Ground-state bootstrap of an anharmonic well in a magnetic field

A spinless particle of unit mass and charge moves in ℝ², with ħ = 1, in a uniform field B = 4 across the plane. H = ½(p − A)² + V, with A = ½B(−y, x) and
  V = −0.5x² + 0.5x⁴ + 0.5y² + 0.25y⁴ − 0.5x²y².
Bound the ground energy E₀ on both sides.

Bounds, including those on V and trial energies, are rounded outwards (lower ones down, upper ones up). Widths, growth factors and percentages come from the printed numbers, and keep two significant digits.

Expanded,
  H = 0.5p_x² + 0.5p_y² − 2xp_y + 2yp_x + 0.5x⁴ − 0.5x²y² + 0.25y⁴ + 1.5x² + 2.5y².
Means are averaged over the symmetries (x, y) → (−x, −y); y → −y with complex conjugation. The equations of motion are
  i[H, x] = p_x + 2y
  i[H, y] = p_y − 2x
  i[H, p_x] = 2p_y − 2x³ + xy² − 3x
  i[H, p_y] = −2p_x + x²y − y³ − 5y
and stationarity gives
  O = xy: ⟨xp_y⟩ + ⟨yp_x⟩ − 2⟨x²⟩ + 2⟨y²⟩ = 0
  O = xp_x: ⟨p_x²⟩ + 2⟨xp_y⟩ + 2⟨yp_x⟩ − 2⟨x⁴⟩ + ⟨x²y²⟩ − 3⟨x²⟩ = 0
  O = yp_y: ⟨p_y²⟩ − 2⟨xp_y⟩ − 2⟨yp_x⟩ + ⟨x²y²⟩ − ⟨y⁴⟩ − 5⟨y²⟩ = 0
No operator lowers the ground energy, so ⟨O†[H, O]⟩ ≥ 0:
  O = x − iy: −⟨xp_y⟩ + ⟨yp_x⟩ + 2⟨x²⟩ + 2⟨y²⟩ + 1 ≥ 0
  O = p_x + ip_y: −2⟨p_x²⟩ − 2⟨p_y²⟩ + 2⟨x³p_y⟩ + ⟨x²yp_x⟩ − ⟨xy²p_y⟩ − ⟨y³p_x⟩ + 3⟨xp_y⟩ − 5⟨yp_x⟩ + 2.5⟨x²⟩ + ⟨y²⟩ + 4 ≥ 0
  O = p_x − ip_y: 2⟨p_x²⟩ + 2⟨p_y²⟩ − 2⟨x³p_y⟩ − ⟨x²yp_x⟩ + ⟨xy²p_y⟩ + ⟨y³p_x⟩ − 3⟨xp_y⟩ + 5⟨yp_x⟩ + 2.5⟨x²⟩ + ⟨y²⟩ + 4 ≥ 0
  O = p_x − ix: −⟨p_x²⟩ + 2⟨xp_y⟩ − 2⟨yp_x⟩ − 2⟨x⁴⟩ + ⟨x²y²⟩ − 0.5⟨y²⟩ + 2 ≥ 0
  O = p_y − iy: −⟨p_y²⟩ + 2⟨xp_y⟩ − 2⟨yp_x⟩ + ⟨x²y²⟩ − ⟨y⁴⟩ − 0.5⟨x²⟩ − 3.5⟨y²⟩ + 3 ≥ 0
Products of x and p are Weyl-ordered.

The lowest Landau level and V ≥ −0.126, which a sum of squares proves, give E₀ ≥ 1.874. With mixed moments, H equals 1.9 + Σ v†Gv, where the positive pivots of G's Gaussian elimination show that it is a sum of squares:
  v = (y², x², 1), G = [0.25, −0.25, 0.1105; −0.25, 0.5, −0.26; 0.1105, −0.26, 0.1533], pivots ≈ 0.25, 0.25, 0.015
    v†Gv = 0.5x⁴ − 0.5x²y² + 0.25y⁴ − 0.52x² + 0.221y² + 0.1533
  v = (p_y, ip_x, iy, x), G = [0.5, −0.4866, −1.058, −1; −0.4866, 0.5, 1, 0.9953; −1.058, 1, 2.279, 2.092; −1, 0.9953, 2.092, 2.02], pivots ≈ 0.50, 0.026, 0.0070, 0.0014
    v†Gv = 0.5p_x² + 0.5p_y² − 2xp_y + 2yp_x + 2.02x² + 2.279y² − 2.0533
So E₀ ≥ 1.9.

By themselves, squares O†O with O above weight 2 add nothing, since their leading terms can't cancel. They count in the rows that impose both ⟨O†O⟩ ≥ 0 and ⟨O†[H, O]⟩ ≥ 0. The weights are 1 for x and y and 2 for each momentum. The table has the least and greatest ⟨H⟩ that the constraints allow, for all O up to a weight, from exactly checked semidefinite duals. The width between them is relative to E₀ − min V ≈ 2.19.

constraints | free moments | lower | upper | width | seconds
squares only | 9 | 1.91 | none | — | 0.02
both, weight 2 | 7 | 1.91 | 2.37 | 0.21 | 0.04
both, weight 3 | 15 | 2.0636 | 2.134 | 0.032 | 0.09
both, weight 4 | 24 | 2.06915 | 2.0748 | 0.0026 | 0.2
both, weight 5 | 39 | 2.0692786 | 2.069306 | 1.3×10⁻⁵ | 0.6
both, weight 6 | 55 | 2.06928006 | 2.06928010 | 1.8×10⁻⁸ | 3

A trial state with 46 oscillator states a mode gives E₀ ≤ 2.06928008. With constraints left out at weight 4, each bound's distance from the opposite end of the best interval, [2.06928006, 2.06928008], grows by the factor in brackets:

restriction | lower | upper
momenta appear in no product | 2.036 (×260) | 2.37 (×54)
no product of two momenta | 2.06857 (×5.5) | 2.086 (×3.0)
no O above weight 2 mixes variables | 2.0619 (×57) | 2.121 (×9.4)
⟨O†[H, O]⟩ ≥ 0 only to weight 3, stationarity kept | 2.0636 (×44) | 2.134 (×12)
⟨O†O⟩ only to weight 3 | 2.0665 (×21) | 2.096 (×4.8)

With ⟨H⟩ at most the trial state's energy, the constraints bound other means, beside uncertified values.

mean of | certified at weight 4 | an optimum with squares only
L = xp_y − yp_x | [0.1102, 0.1179] | 0.52
x² + y² | [0.5114, 0.5151] | 0.75
x² − y² | [0.1371, 0.1399] | 0.44
(x² + y²)² | [0.5307, 0.5377] | 0.56

The trial states (x + iy)ᵐ exp(−(x² + y²)/4v) have energies
  m = 0: 0.25/v + 4v + 1.75v² ≤ 2.100 at v = 0.23
  m = 1: 0.5/v − 2 + 8v + 5.25v² ≤ 2.287 at v = 0.22
At B = 0, weight 4 and a trial state put the ground energy in [0.85514, 0.85526], so the diamagnetic shift is in [1.214020, 1.214141]. Keeping the zero-field state adds B²⟨x² + y²⟩/8 ≈ 1.827, which is 50% above the shift's upper bound. In other fields, at weight 4:

B | E₀ | ⟨xp_y − yp_x⟩
2 | [1.2417, 1.2449] | [0.0387, 0.0482]
6 | [3.0140, 3.0226] | [0.23, 0.43]
8 | [3.9890, 3.9976] | [0.44, 0.91]